Classical Heisenberg spins on the strained honeycomb lattice, with J₁, J₂, J₃ and J₅

The infinite strained honeycomb lattice has sites (0,0), (0,2), repeated with periods (1,3) and (−1,3), with metric R² = 4x² + y². Each site has a classical unit vector S in three dimensions, and H = Σ J Sᵢ·Sⱼ, counting each pair once, with couplings labelled by symmetry class.

class | R² | example | pairs per site
1 | 4 | (0,0) to (0,2) | 1/2
2 | 5 | (1,−1) to (0,0) | 1
3 | 13 | (0,0) to (1,3) | 2
5 | 20 | (0,0) to (2,2) | 1

Bound the ground-state energy per site, E₀, for (J₁, J₂, J₃, J₅) = (5, 2, 1, 1), (8, 4, 6, 9), (10, −2, −1, −2) and (−3, −1, 1, −1).

Decimal bounds are rounded outwards (lower ones down, upper ones up). The field that saturates the spins is rounded up, and gaps come from the printed bounds.

The Luttinger–Tisza method relaxes |S| = 1 on every site to ⟨|S|²⟩ = 1 on average. The energy is then a quadratic form in Fourier modes, so E₀ ≥ min λ(k), where λ is the lowest eigenvalue of Λ = ½ Σ J e^(ik·r), summed over the separations r from one sublattice to another. Here k·r = ux + vy, and the sublattices are those of (0,0) and (0,2). The nonzero upper entries are
Λ₁₁ = Λ₂₂ = 2J₃ cos u cos 3v
Λ₁₂ = (1/2)J₁ e^(2iv) + (1/2)J₂(e^(i(u−v)) + e^(i(−u−v))) + (1/2)J₅(e^(i(2u+2v)) + e^(i(−2u+2v)))

Symmetric points of the zone, with some exact eigenvalues, are:
k₁ = (0°, 0°): (4J₃ − J₁ − 2J₂ − 2J₅)/2, (J₁ + 2J₂ + 4J₃ + 2J₅)/2
k₂ = (0°, 60°): (2J₂ − J₁ − 4J₃ − 2J₅)/2, (J₁ − 2J₂ − 4J₃ + 2J₅)/2
k₃ = (90°, 30°): (J₁ − 2J₅)/2, (2J₅ − J₁)/2

For (5, 2, 1, 1), in terms of each class's mean C = ⟨Sᵢ·Sⱼ⟩, the energy per site is E = (5/2)C₁ + 2C₂ + 2C₃ + C₅ ≥ −15/2. A squared sum of the spins a, b, c, … of a cluster is never negative, and averaging it over the cluster's symmetry images constrains these means. Brackets give the classes of its pairs. Elaborate squares can do better than simple ones, but are listed only where they match the best bound from λ.
On the triangle a (1,−1), b (0,0), c (0,2) [bc in class 1; ab in 2; ac in 3], L₁ = ⟨|a + b + c|²⟩ = 3 + 2C₁ + 2C₂ + 2C₃ ≥ 0. So E + 9/2 = L₁ + (1/2)(1 + C₁) + (1 + C₅) ≥ 0.
In floating point, λ = −7/2, −7/2, −3/2 at the symmetric points. The least found is −4.0714, at k = (0°, 35.5°). A grid of N steps along each reciprocal period misses at most B(2π/N)²/8, where B sums bounds on Λ's second derivatives in those phases. With B = 53/9, the grids N = 8, 64, 8192 (refined only where needed, in interval arithmetic) have the least λ = −4.0311, −4.07142, −4.0714, and so prove E₀ ≥ −4.49, −4.0786, −4.0715.
Coplanar spins at azimuth k·r + φ on the site at r (one φ for each sublattice), with k = (0°, 35.5°), φ = (0°, 142.1°), all at polar angle 90° (as whenever none is given), have C = (−0.83772, −0.28569, −0.28402, −0.83772) and E ≤ −4.0714. So −4.0715 ≤ E₀ ≤ −4.0714. Relative to the size of the upper bound, the gaps were 84% (bonds), 11% (squares) and 0.0025% (Luttinger–Tisza, all from the grid and rounding). The lower bound used only ⟨|S|²⟩ = 1, so it holds for every mode. The uniform mode has eigenvalue 15/2, so at magnetization M, E ≥ −4.0715 + 11.5715M², and a field h ≥ 23.15, which adds −hM, saturates the spins.

For (8, 4, 6, 9), E = 4C₁ + 4C₂ + 12C₃ + 9C₅ ≥ −29.
On the triangle a (1,−1), b (0,0), c (2,2) [ab in 2; ac in 3; bc in 5], ⟨|a + b + 2c|²⟩ = 6 + 2C₂ + 4C₃ + 4C₅, so L₂ = 3 + C₂ + 2C₃ + 2C₅ ≥ 0. So E + 21 = 4L₂ + 4(1 + C₁) + 4(1 + C₃) + (1 + C₅) ≥ 0.
Here λ = −5, −21, −5 at the symmetric points. The least found is −21, at k₂.
Collinear spins with k = (0°, 60°), φ = (0°, 60°) have C = (−1, 1, −1, −1) and E = −21. So E₀ = −21. The gaps were 38% (bonds) and 0 (squares).

For (10, −2, −1, −2), E = 5C₁ − 2C₂ − 2C₃ − 2C₅ ≥ −11.
On a (−1,−1), b (1,−1), c (0,0), d (0,2) [cd in 1; ac, bc in 2; ad, bd in 3; ab in a further class 4, with R² = 16], ⟨|c + d − a − b|²⟩ = 4 + 2C₁ − 4C₂ − 4C₃ + 2C₄, so 2 + C₁ − 2C₂ − 2C₃ + C₄ ≥ 0. On a (0,0), b (2,0), c (0,2), d (1,3), e (1,5) [ac, de in 1; cd in 2; ad, bd, ce in 3; ab in 4; bc in 5; ae, be in a further class 6, with R² = 29], ⟨|a − b + 2c − d − e|²⟩ = 8 + 6C₁ − 4C₂ − 4C₃ − 4C₅ − 2C₄, so 4 + 3C₁ − 2C₂ − 2C₃ − 2C₅ − C₄ ≥ 0. Adding these two cancels C₄ and leaves 6 + 4C₁ − 4C₂ − 4C₃ − 2C₅ ≥ 0, or L₃ = 3 + 2C₁ − 2C₂ − 2C₃ − C₅ ≥ 0. So E + 7 = L₃ + 3(1 + C₁) + (1 − C₅) ≥ 0.
Here λ = −3, −3, −7 at the symmetric points. The least found is −7, at k₃.
Coplanar spins with k = (90°, 0°), φ = (0°, 180°) have C = (−1, 0, 0, 1) and E = −7. So E₀ = −7. The gaps were 57% (bonds) and 0 (squares).

For (−3, −1, 1, −1), E = −(3/2)C₁ − C₂ + 2C₃ − C₅ ≥ −11/2.
On the sites of L₂, ⟨|a − b + 2c|²⟩ = 6 − 2C₂ + 4C₃ − 4C₅, so L₄ = 3 − C₂ + 2C₃ − 2C₅ ≥ 0.
On the sites of L₁, ⟨|a − b + 2c|²⟩ = 6 − 4C₁ − 2C₂ + 4C₃, so L₅ = 3 − 2C₁ − C₂ + 2C₃ ≥ 0. So E + 7/2 = (1/2)L₄ + (1/2)L₅ + (1/2)(1 − C₁) ≥ 0.
Here λ = −3/2, −7/2, −1/2 at the symmetric points. The least found is −7/2, at k₂.
Collinear spins with k = (0°, 60°), φ = (0°, −120°) have C = (1, −1, −1, 1) and E = −7/2. So E₀ = −7/2. The gaps were 57% (bonds) and 0 (squares).